Delsarte–Yudin bounds for 43 particles on the sphere S² with the flat-topped repulsion exp(−(r/1.2)⁸)

N = 43 classical particles lie on the unit sphere in ℝ³, and r is the chord between two. The energy E sums exp(−(r/1.2)⁸) over all 903 pairs, and E₀ is its minimum. Particles may coincide.

Bounds are rounded outwards (lower ones down, upper ones up). Gaps and the slack on the trial come from the printed bounds, and shares of the slack are rounded so that they add up.

Write exp(−(r/1.2)⁸) as f(t), with t = x·y = 1 − r²/2. The zonal polynomials of S² are P₁ = t, P₂ = (3t² − 1)/2, P₃ = (5t³ − 3t)/2, P₄ = (35t⁴ − 30t² + 3)/8, P₅ = (63t⁵ − 70t³ + 15t)/8, … By the addition theorem, each structure factor S_k = 1 + (2/43) Σ_pairs P_k(t) is a sum of squares. For h = Σ c_k P_k,
E = 924.5 c₀ − 21.5 h(1) + Σ_pairs (f − h) + 21.5 Σ_(k≥1) c_k S_k,
so E₀ ≥ 924.5 c₀ − 21.5 h(1) if h ≤ f and c₁, c₂, … ≥ 0. Numerically f = 0.326 + 0.634 P₁ + 0.337 P₂ − 0.126 P₃ − 0.250 P₄ − 0.0520 P₅ + 0.112 P₆ + … The negative P₃ term rules out h = f.

Linear programs find h, and interval arithmetic proves h ≤ f. The dual optimum (uncertified) gives a particle w partners at each contact point t, and its first negative S_k shows the least degree worth trying next.
degree | t (w) with w ≥ 0.01 | f(t) | lower bound | next S_k ≤ −0.002 (k ≤ 30) | seconds
1 | −0.024 (42) | 0.017 | 15 | S₂ = −20 | 0.03
2 | −1 (7.7), 0.036 (28.7), 1 (5.6) | <10⁻¹², 0.04, 1 | 145.89 | S₃ = −2.6 | 0.01
3 | −1 (7.2), 0 (28.7), 1 (6.2) | <10⁻¹², 0.024, 1 | 147.503 | – | 0.02

The best of 300 descents puts the particles on 6 sites, to within r = 0.02: 1 site holding 8 and 5 sites holding 7. Pairs of sites lie at t = −1 (×1), −1.000 (×2), −0.005 (×4), 3×10⁻⁵ (×4), 0.005 (×4). Its S_k start 0.017, 0.023, 0.035, 25, 0.015, 5.4. Its verified energy gives 147.503 ≤ E₀ ≤ 147.886. Random positions average 294.7, so the correlation energy (the amount that the upper bound saves) is 146.8. Relative to the correlation energy, the gap is 91% at degree 1, 1.4% at 2 and 0.26% at 3.

A short certificate is exactly
h = 0.18279 + 0.4441 P₁ + 0.3172 P₂ + 0.0559 P₃,
with h ≤ f proved on 19 subintervals. It has h(1) = 0.99999 against f(1) = 1, so E₀ ≥ 147.489. Its slack on the trial is 0.397. From unrounded values, the S_k supply 91.5% of that, including S₁ (40.9%), S₂ (40.1%) and S₃ (10.5%). The table shares out the rest, assigning the trial's pairs to the nearest local minimum of f − h.
t | P₁, P₂, P₃ | f | h | pairs | share of slack
−1 | −1, 1, −1 | <10⁻¹² | −0.00001 | 154 | 0.6%
−2×10⁻⁵ | −2×10⁻⁵, −0.5, 3×10⁻⁵ | 0.02420 | 0.02418 | 616 | 7.6%
1 | 1, 1, 1 | 1.00000 | 0.99999 | 133 | 0.3%

The same h gives E₀ ≥ 0.091395N² − 0.499995N for every N.
N | lower | trial's sites × occupancy | upper
41 | 133.135 | 5×7 + 1×6 | 133.527
42 | 140.220 | 1×8 + 4×7 + 1×6 | 141.122
43 | 147.489 | 1×8 + 5×7 | 147.886
44 | 154.940 | 2×8 + 4×7 | 155.560
45 | 162.575 | 3×8 + 3×7 | 163.257

Must particles come close? If all pairs have r ≥ r₀, h ≤ f is only needed there, and degree 30 gives E ≥ 147.553 for r₀ = 0.02, E ≥ 147.819 for r₀ = 0.05 and E ≥ 152.27 for r₀ = 0.1. The last exceeds the upper bound, so every ground state has a pair with r < 0.1.